Three protons and five neutrons in the 0f7/2 shell with pairing and a quadrupole force: bounds on the lowest I = 11, T = 1 level

Three protons and five neutrons occupy one j = 7/2 orbit, a finite basis of 16 states, as in the simplest model of ⁴⁸V on a ⁴⁰Ca core. In MeV,
H = −5 n₀ − 0.81 n₁ − 0.47 n₂ − 0.05 n₃ + 0.33 n₄ + 0.52 n₅ + 0.33 n₆ − 0.47 n₇,
where n_J counts the pairs of angular momentum J = 0, …, 7 (isospin 1 for even J, 0 for odd). The pair energies are those of a quadrupole–quadrupole attraction, rounded, with a further 4 MeV of attraction for J = 0. Bound E, the lowest of the seven levels with total spin I = 11 and isospin T = 1.

Bounds are rounded outwards (lower ones down, upper ones up), and the certificate's collected terms down. Gaps and percentages come from the printed numbers.

⟨H⟩ depends only on the mean n_J ≥ 0, so minimizing it under any conditions that every state obeys bounds E from below. There are 8·7/2 = 28 pairs, so E ≥ 28·(−5) = −140. Written as a sum over pairs, T² fixes Y = n₀ + n₂ + n₄ + n₆ at T(T + 1)/2 + 3·8·6/8 = 19. Likewise I² fixes X = 2 n₁ + 6 n₂ + 12 n₃ + 20 n₄ + 30 n₅ + 42 n₆ + 56 n₇ at I(I + 1) + 8·6·j(j + 1) = 132 + 756 = 888. These sum rules give −50.50, at n₀ = 69/7, n₆ = 64/7 and n₇ = 9.

The square of the rank-k multipole operator (k = 2, …, 7) can't be negative. Recoupled into pairs, it is G_k = 8 + 2 Σ R_k(J) n_J ≥ 0, with R_k(J) = −8(−1)^J{7/2 7/2 J; 7/2 7/2 k} (a 6j symbol). The isovector one (k ≥ 1) is G′_k = 24 + 2 (Σ_(J even) − 3 Σ_(J odd)) R_k(J) n_J ≥ 0. The SO(5) quasi-spin Casimir gives n₀ = [(8 − v)(14 − v)/4 + t(t + 1) − 2]/8 at seniority v and reduced isospin t. State counting allows (v, t) = (4, 1), (6, 1) and (6, 0), with n₀ = 5/4, 1/2 and 1/4, so 1/4 ≤ n₀ ≤ 5/4.

Of these 15 inequalities the minimum violates six. Each step imposes the violated one that raises the bound most. Only the closest runners-up are named, and bounds come from the unrounded minima.
1. Imposing n₀ ≤ 5/4 gives E ≥ −12.66, at n₀ = 5/4, n₂ = 241/24, n₆ = 185/24 and n₇ = 9. In its place, G₃ (which was −17) would give −30.47, G₇ (which was −12) would give −31.93 and G₅ (which was −14) would give −32.07.
2. G′₁ = 24 − (126 n₀ − 354 n₁ + 102 n₂ − 234 n₃ + 46 n₄ − 18 n₅ − 42 n₆ + 294 n₇)/63 is −31.6 there. Imposing G′₁ ≥ 0 gives E ≥ −10.68, at n₀ = 5/4, n₁ = 83/36, n₂ = 79/12, n₆ = 67/6 and n₇ = 241/36. In its place, G₇ (which was −3.9) would give −11.52 and G₄ (which was −0.061) would give −12.63.
3. G₃ = 8 − (462 n₀ + 286 n₁ + 22 n₂ − 186 n₃ − 202 n₄ + 6 n₅ + 238 n₆ − 98 n₇)/231 is −6.65 there. Imposing G₃ ≥ 0 gives E ≥ −8.24, at n₀ = 5/4, n₁ = 83/36, n₂ = 191/54, n₄ = 329/66, n₆ ≈ 9.23 and n₇ = 241/36. In its place, G′₂ (which was −4.7) would give −9.89.
4. G′₂ = 24 + (210 n₀ − 510 n₁ + 98 n₂ − 30 n₃ − 70 n₄ + 330 n₅ − 70 n₆ − 294 n₇)/105 is −9.62 there. Imposing G′₂ ≥ 0 gives E ≥ −8.13, at n₀ = 5/4, n₁ ≈ 0.871, n₂ ≈ 4.94, n₃ ≈ 1.76, n₄ ≈ 2.69, n₆ ≈ 10.12 and n₇ ≈ 6.37.
Now all 15 hold. For a certificate, subtract the conditions with rounded multipliers, collect terms, and give all 28 pairs the lowest coefficient:
H ≥ H − 3.633 (5/4 − n₀) − 0.1501 G′₁ − 0.3748 G₃ − 0.01111 G′₂ − 0.8419 (Y − 19) − 0.02292 (X − 888)
≥ 24.9403 − 1.1814 n₀ − 1.1813 n₁ − 1.1811 n₂ − 1.1812 n₃ − 1.1811 n₄ − 0.2357 n₅ − 1.1811 n₆ − 1.1810 n₇
≥ 24.9403 − 28·1.1814 ≥ −8.14. The unrounded certificate, which isn't printed, proves the stronger −8.13.
Leaving out one group at a time, the linear program falls to −12.69 without seniority, to −10.78 without the G′_k and to −9.89 without the odd-rank G_k, and can spare the even-rank G_k.

Trial states in this sector bound E from above. One of greatest G₂, with n_J ≈ 0.88, 0.79, 3.30, 1.17, 5.12, 1.97, 9.69, 5.07, gives E ≤ −3.13. The best I = 11, T = 1 vector in 18 determinants (7 ms), with n_J ≈ 1.20, 0.65, 2.72, 1.33, 5.22, 2.20, 9.87, 4.82, gives E ≤ −4.01. The best vector's excess of 4.13 MeV over −8.14 comes from the certificate's terms (multiplier times value in the unrounded state), led by 0.9457·2.20 for n₅ (50%), 0.1501·6.74 for G′₁ (24%), 0.3748·1.99 for G₃ (18%), 3.633·0.0497 for (5/4 − n₀) (4%) and 0.01111·8.75 for G′₂ (2%). The other 2% is rounding and smaller terms.

For O of the form a†a†a† (T1) or a†a†a (T2), the three-body terms of O†O + OO† ≥ 0 cancel, which leaves 37 matrix conditions on the n_J, of size ≤ 8. Step 4 violates 18, above all T2 at rank 3/2 and isospin 1/2. That one implies 44 n₀ − 23 n₁ + 16 n₂ − 19 n₃ + 44 n₄ + 163 n₅ − 39 n₆ − 28 n₇ ≥ 0, where step 4 has −374, and this cut alone gives −6.67. With all 37, a minimum (uncertified) has n_J ≈ 1.25, 0.75, 3.32, 1.10, 4.80, 1.82, 9.62, 5.33.
conditions | E ≥ | gap | time
sum rules | −50.50 | 1592% | <1 ms
linear program | −8.13 | 141% | 1 ms
+ T1 | −6.19 | 75% | 20 ms
+ T2 | −5.28 | 43% | 30 ms
Gaps to the upper bound are shares of the 2.92 MeV of binding below −1.09, the mean energy of all T = 1 states. So −5.28 ≤ E ≤ −4.01 MeV, with the lower bound from the T2 row, whose own certificate isn't printed.

For 8 nucleons and I = 11, each isospin has its own value of Y, and so its own two lower bounds and upper bound:
T | levels | linear program | + T1, T2 | E ≤
0 | 4 | −6.76 | −3.74 | −2.13
1 | 7 | −8.13 | −5.28 | −4.01
2 | 1 | −4.63 | −1.56 | −0.42
This proves that T = 1 lies lowest, by at least 0.27 MeV.